Local-energy lower bounds in the S sector of (p̄, μ⁻, d)

Particle 1 is an antiproton of mass 8.88, 2 is a muon of mass 1, and 3 is a deuteron of mass 17.75, idealized as nonrelativistic point charges in continuous space. With ħ, e and the muon's mass set to 1,
H = p₁²/17.76 + p₂²/2 + p₃²/35.5 − 1/r₁ − 1/r₂ + 1/r₁₂,
where r₁ and r₂ are measured from particle 3 and p₃ = −p₁ − p₂.
The S sector has L = 0 and even parity. Its continuum starts at E∞ = −2.95944423…, the 1s energy of (p̄, d), whose reduced mass is about 5.919. Bound the bottom E₁ of its spectrum from below without knowing any higher level, with gaps relative to |E∞|.

Bounds are rounded outwards (lower ones down, upper ones up). Gaps come from the printed numbers, as does the final percentage, which is rounded up.

Barta's inequality. Take φ = exp(−S), which needn't be normalizable. Writing ψ = φf gives ⟨H⟩ = ∫ |φ|² Σᵢ|∇ᵢf|²/(2mᵢ) + ⟨Hφ/φ⟩, so E₁ is at least the infimum of the local energy Hφ/φ = V + Σᵢ(ΔᵢS − |∇ᵢS|²)/(2mᵢ). The poles of the potential V cancel if S's slope in each distance is exactly that pair's reduced mass times its attraction, here 5.9188885 × 1, (71/75) × 1 and −(222/247) × 1. That gives S₀ ≈ 5.91889r₁ + 0.946667r₂ − 0.898785r₁₂ and, with θᵢ the angle at particle i,
Hφ/φ ≈ −3.882 + 0.599 cos θ₁ + 0.851 cos θ₂ − 0.316 cos θ₃.
This is least on a straight line, since a stationary triangle would need all three cosines' coefficients to share a strict sign. With particle 1, 2 or 3 in the middle it is −3.946, −4.450 or −2.116, so E₁ ≥ −4.45. Dropping the repulsion and p₃² gives −4.94, which is worse. From above, 111 Hylleraas terms reach only −2.9594136, so the bound is E₁ ≤ E∞ ≤ −2.9594442.

Cubic corrections. Take S = S₀ + P/(ℓ² + r₁² + r₂²) with ℓ = 0.6, where the cubic P leaves those slopes unchanged wherever two particles meet. Hφ/φ is concave in P, so the best P solves a convex problem. Its terms were dropped one at a time, always the one least missed on a sample of triangles. The table admits them in the reverse order, and gives the best bound so far:
term added | E₁ ≥ | gap/|E∞|
r₁₂² | −4.45 | 0.50
r₂(r₁² − r₁₂²) | −4.45 | 0.50
r₁³ | −4.22 | 0.43
r₂³ | −3.616 | 0.22
r₁(r₂² − r₁₂²) | −3.547 | 0.20
[r₁r₂(r₁ + r₂ − r₁₂) + r₁₂(r₁² + r₂²)/2] | −3.518 | 0.19
r₁₂³ | −3.207 | 0.084
r₁₂(r₁² − r₂²) | −3.06 | 0.034
r₁² | −3.0431 | 0.028
r₂² | −3.0426 | 0.028
With all the terms, ℓ = 0.3 gives −3.085, ℓ = 1 gives −3.0519 and ℓ = 3 gives −3.187.

Certificates. Clearing denominators turns Hφ/φ − E into a polynomial of degree 11, and its Bernstein coefficients are checked to be nonnegative on boxes of size and shape that cover all triangles, however large. With P's coefficients rounded, which can cost a little,
P = 0.24r₁₂² − 0.96r₁³ − 0.48r₂³ − 0.48r₂(r₁² − r₁₂²) proves E₁ ≥ −3.645;
P = 0.239r₁₂² − 1.75r₁³ − 0.961r₂³ − 0.891r₁₂³ − 1.36r₁(r₂² − r₁₂²) − 1.39r₂(r₁² − r₁₂²) + 1.37[r₁r₂(r₁ + r₂ − r₁₂) + r₁₂(r₁² + r₂²)/2] proves E₁ ≥ −3.211;
P = 0.1846r₁₂² − 1.495r₁³ − 1.095r₂³ − 0.7299r₁₂³ − 1.15r₁(r₂² − r₁₂²) − 1.099r₂(r₁² − r₁₂²) − 0.4219r₁₂(r₁² − r₂²) + 1.234[r₁r₂(r₁ + r₂ − r₁₂) + r₁₂(r₁² + r₂²)/2] proves E₁ ≥ −3.061. On a few triangles, the local energy of S₀ compares as follows with that for the last P, whose three parts use the unrounded slopes:
r₁, r₂, r₁₂ | Hφ/φ for S₀ | S's three slopes | V | terms linear in S | quadratic term | Hφ/φ
0.2, 0.4, 0.2 | −3.95 | 5.64, 0.415, −0.311 | −2.50 | 4.69 | −3.03 | −0.84
0.2, 0.4, 0.6 | −2.12 | 5.80, 1.07, −0.342 | −5.83 | 6.87 | −2.58 | −1.54
0.2, 1, 0.8 | −3.95 | 5.72, 0.0236, 0.401 | −4.75 | 5.32 | −2.62 | −2.05
0.2, 1, 1.2 | −2.12 | 5.92, 0.518, 0.0151 | −5.17 | 5.27 | −2.95 | −2.85
0.4, 0.2, 0.2 | −4.45 | 4.92, 0.921, −0.484 | −2.50 | 4.04 | −3.06 | −1.52
0.8, 1, 0.2 | −3.95 | 5.20, 0.340, −0.414 | 2.750 | −0.093 | −2.642 | 0.015
1, 0.4, 0.8 | −3.80 | 4.21, 1.28, −0.0402 | −2.25 | 3.80 | −2.55 | −1.00
1.2, 1.6, 2 | −2.84 | 4.71, 0.638, 0.272 | −0.96 | 0.71 | −2.35 | −2.60

What holds the cubic bound down at ℓ = 0.6. The dual optimum (uncertified) is a distribution over the triangles where Hφ/φ is least. Each row merges nearby triangles and shows the heaviest:
weight | r₁, r₂, r₁₂
42% | 0.38, 1.27, 1.50
23% | ≈ 0, 1.34, 1.34 (flat)
16% | infinitely large, as 0.04 : 0.98 : 1.00
11% | infinitely large, as 1.00 : 1.00 : ≈ 0 (flat)
2% | infinitely large, as 1.00 : 0.60 : 0.40 (flat)
2% | infinitely large, as 1.00 : ≈ 0 : 1.00 (flat)
4% | all others

Higher degrees. Take S = S₀ + P/(ℓ² + r₁² + r₂²)ⁿ, with P of degree 2n + 1 and ℓ from a coarse scan:
n | coefficients | ℓ | E₁ ≥ | gap/|E∞| | seconds
1 | 10 | 0.6 | −3.0426 | 0.028 | 2
2 | 40 | 1 | −2.9594739 | 1.0e-5 | 40
At n = 2 the search stopped at its tolerance, 1e-5 of the energy.
So −2.9594739 ≤ E₁ ≤ −2.9594442. That doesn't decide whether the μ⁻ binds, but any binding is under 0.0011% of |E∞|.